A ground-state mean from energy bounds: an Ising–XXZ model on an open chain of four sites

Each site has a spin ½ with Pauli matrices X, Y, Z, and a string is a product of these. Enclose ⟨O⟩ in any ground state, for
  (a) H = 2Z₁Z₂ + Z₂Z₃ + 2Z₃Z₄ + X₁X₂ + Y₁Y₂ + X₃X₄ + Y₃Y₄
    O = −Y₃Y₄
  (b) H = 3Z₁Z₂ + Z₂Z₃ + 3Z₃Z₄ + X₂X₃ + Y₂Y₃
    O = −Y₂Y₃
  (c) H = 2Z₁Z₂ + 2Z₂Z₃ + Z₃Z₄ + X₃X₄ + Y₃Y₄ + X₁X₂ + Y₁Y₂
    O = −Z₁Z₂

Bounds are rounded outwards (lower ones down, upper ones up). Percentages come from the rounded numbers as printed.

(a) For an upper bound, start from the state with X₁X₂ = Z₁Z₂ = X₃X₄ = Z₃Z₄ = −1. With c = cos θ and s = sin θ, U = exp(iθG/2) has U†PU = cP + i·sPG if P anticommutes with G. Apply U for
  G = X₁Y₂Z₃, c₁ = 24/25, s₁ = 7/25
Only products of the fixed strings have nonzero means in the starting state, so ⟨Z₁Z₂⟩ = ⟨Z₃Z₄⟩ = −1, ⟨Z₂Z₃⟩ = −s₁ = −7/25, ⟨X₁X₂⟩ = ⟨Y₁Y₂⟩ = ⟨X₃X₄⟩ = ⟨Y₃Y₄⟩ = −c₁ = −24/25. This gives ⟨H⟩ = 2·(−1) − 7/25 + 2·(−1) − 24/25 − 24/25 − 24/25 − 24/25 = −8.12.

If K = H + λO has ⟨K⟩ ≥ L in every state, then in a ground state λ⟨O⟩ is at least L minus the trial energy.

For λ = 1/2, K = 2Z₁Z₂ + Z₂Z₃ + 2Z₃Z₄ + X₁X₂ + Y₁Y₂ + X₃X₄ + (1/2)Y₃Y₄. On any set of mutually anticommuting strings P, Σ⟨P⟩² ≤ 1, because the operator Σ⟨P⟩P has the mean Σ⟨P⟩² and squares to that same number. These inequalities can be added with weights. The weighted sets
  4 × {Z₁Z₂}
  2 × {Z₂Z₃, X₁X₂}
  2 × {Z₂Z₃, Y₁Y₂}
  2 × {Z₂Z₃, X₃X₄}
  4 × {Z₃Z₄}
  1 × {Z₂Z₃, Y₃Y₄}
add up to 4⟨Z₁Z₂⟩² + 7⟨Z₂Z₃⟩² + 4⟨Z₃Z₄⟩² + 2⟨X₁X₂⟩² + 2⟨Y₁Y₂⟩² + 2⟨X₃X₄⟩² + ⟨Y₃Y₄⟩² ≤ 15. By Cauchy–Schwarz, with each squared coupling divided by its coefficient in that sum,
  ⟨K⟩² ≤ 15·(4/4 + 1/7 + 4/4 + 1/2 + 1/2 + 1/2 + (1/4)/1) = 1635/28,
so ⟨O⟩ ≥ (−√(1635/28) + 8.12)/(1/2) ≥ 0.956.

For λ = −1, K = 2Z₁Z₂ + Z₂Z₃ + 2Z₃Z₄ + X₁X₂ + Y₁Y₂ + X₃X₄ + 2Y₃Y₄. The weighted sets
  2 × {Z₁Z₂}
  1 × {Z₂Z₃, X₁X₂}
  1 × {Z₂Z₃, Y₁Y₂}
  1 × {Z₂Z₃, X₃X₄}
  2 × {Z₃Z₄}
  2 × {Z₂Z₃, Y₃Y₄}
add up to 2⟨Z₁Z₂⟩² + 5⟨Z₂Z₃⟩² + 2⟨Z₃Z₄⟩² + ⟨X₁X₂⟩² + ⟨Y₁Y₂⟩² + ⟨X₃X₄⟩² + 2⟨Y₃Y₄⟩² ≤ 9. By Cauchy–Schwarz,
  ⟨K⟩² ≤ 9·(4/2 + 1/5 + 4/2 + 1 + 1 + 1 + 4/2) = 414/5,
so ⟨O⟩ ≤ (√(414/5) − 8.12) ≤ 0.980.

Hence 0.956 ≤ ⟨O⟩ ≤ 0.980, which is 1.2% of [−1, 1]. Numerically (uncertified) ⟨O⟩ ≈ 0.970.

(b) For an upper bound, start from the uniform mixture with Z₁Z₂ = Z₂Z₃ = Z₃Z₄ = −1. Apply U for
  G = Y₂X₃Z₄, c₁ = 24/25, s₁ = 7/25
Then ⟨Z₁Z₂⟩ = ⟨Z₃Z₄⟩ = −c₁ = −24/25, ⟨Z₂Z₃⟩ = −1, ⟨X₂X₃⟩ = ⟨Y₂Y₃⟩ = −s₁ = −7/25. This gives ⟨H⟩ = 3·(−24/25) − 1 + 3·(−24/25) − 7/25 − 7/25 = −7.32.

For λ = 1/2, K = 3Z₁Z₂ + Z₂Z₃ + 3Z₃Z₄ + X₂X₃ + (1/2)Y₂Y₃. The weighted sets
  3 × {Z₁Z₂, X₂X₃}
  1 × {Z₂Z₃}
  1 × {Z₃Z₄, X₂X₃}
  2 × {Z₃Z₄, Y₂Y₃}
add up to 3⟨Z₁Z₂⟩² + ⟨Z₂Z₃⟩² + 3⟨Z₃Z₄⟩² + 4⟨X₂X₃⟩² + 2⟨Y₂Y₃⟩² ≤ 7. By Cauchy–Schwarz,
  ⟨K⟩² ≤ 7·(9/3 + 1 + 9/3 + 1/4 + (1/4)/2) = 413/8,
so ⟨O⟩ ≥ (−√(413/8) + 7.32)/(1/2) ≥ 0.269.

For λ = −1/2, K = 3Z₁Z₂ + Z₂Z₃ + 3Z₃Z₄ + X₂X₃ + (3/2)Y₂Y₃. The weighted sets
  5 × {Z₁Z₂, X₂X₃}
  2 × {Z₂Z₃}
  1 × {Z₁Z₂, Y₂Y₃}
  6 × {Z₃Z₄, Y₂Y₃}
add up to 6⟨Z₁Z₂⟩² + 2⟨Z₂Z₃⟩² + 6⟨Z₃Z₄⟩² + 5⟨X₂X₃⟩² + 7⟨Y₂Y₃⟩² ≤ 14. By Cauchy–Schwarz,
  ⟨K⟩² ≤ 14·(9/6 + 1/2 + 9/6 + 1/5 + (9/4)/7) = 563/10,
so ⟨O⟩ ≤ (√(563/10) − 7.32)/(1/2) ≤ 0.367.

Hence 0.269 ≤ ⟨O⟩ ≤ 0.367, which is 4.9% of [−1, 1]. Numerically ⟨O⟩ ≈ 0.316.

(c) For an upper bound, take these blocks side by side (unnormalized, with Z = 1 on ↑):
  |↑↓⟩ − |↓↑⟩ on sites 1 and 2, with ⟨Z₂⟩ = 0, ⟨X₁X₂⟩ = ⟨Y₁Y₂⟩ = ⟨Z₁Z₂⟩ = −1
  |↑↓⟩ − |↓↑⟩ on sites 3 and 4, with ⟨Z₃⟩ = 0, ⟨X₃X₄⟩ = ⟨Y₃Y₄⟩ = ⟨Z₃Z₄⟩ = −1
A term's mean is the product of its parts' means in the blocks. This gives ⟨H⟩ = 2·(−1) − 1 − 1 − 1 − 1 − 1 = −7.

For λ = 2, K = 2Z₂Z₃ + Z₃Z₄ + X₃X₄ + Y₃Y₄ + X₁X₂ + Y₁Y₂. The weighted sets
  1 × {Z₂Z₃, X₁X₂}
  1 × {Z₂Z₃, Y₁Y₂}
  1 × {Z₂Z₃, X₃X₄}
  1 × {Z₃Z₄}
  1 × {Z₂Z₃, Y₃Y₄}
add up to 4⟨Z₂Z₃⟩² + ⟨Z₃Z₄⟩² + ⟨X₃X₄⟩² + ⟨Y₃Y₄⟩² + ⟨X₁X₂⟩² + ⟨Y₁Y₂⟩² ≤ 5. By Cauchy–Schwarz,
  ⟨K⟩² ≤ 5·(4/4 + 1 + 1 + 1 + 1 + 1) = 30,
so ⟨O⟩ ≥ (−√30 + 7)/2 ≥ 0.761.

From above we keep the trivial ⟨O⟩ ≤ 1.

Hence 0.761 ≤ ⟨O⟩ ≤ 1.000, which is 12% of [−1, 1]. Numerically ⟨O⟩ ≈ 1.000.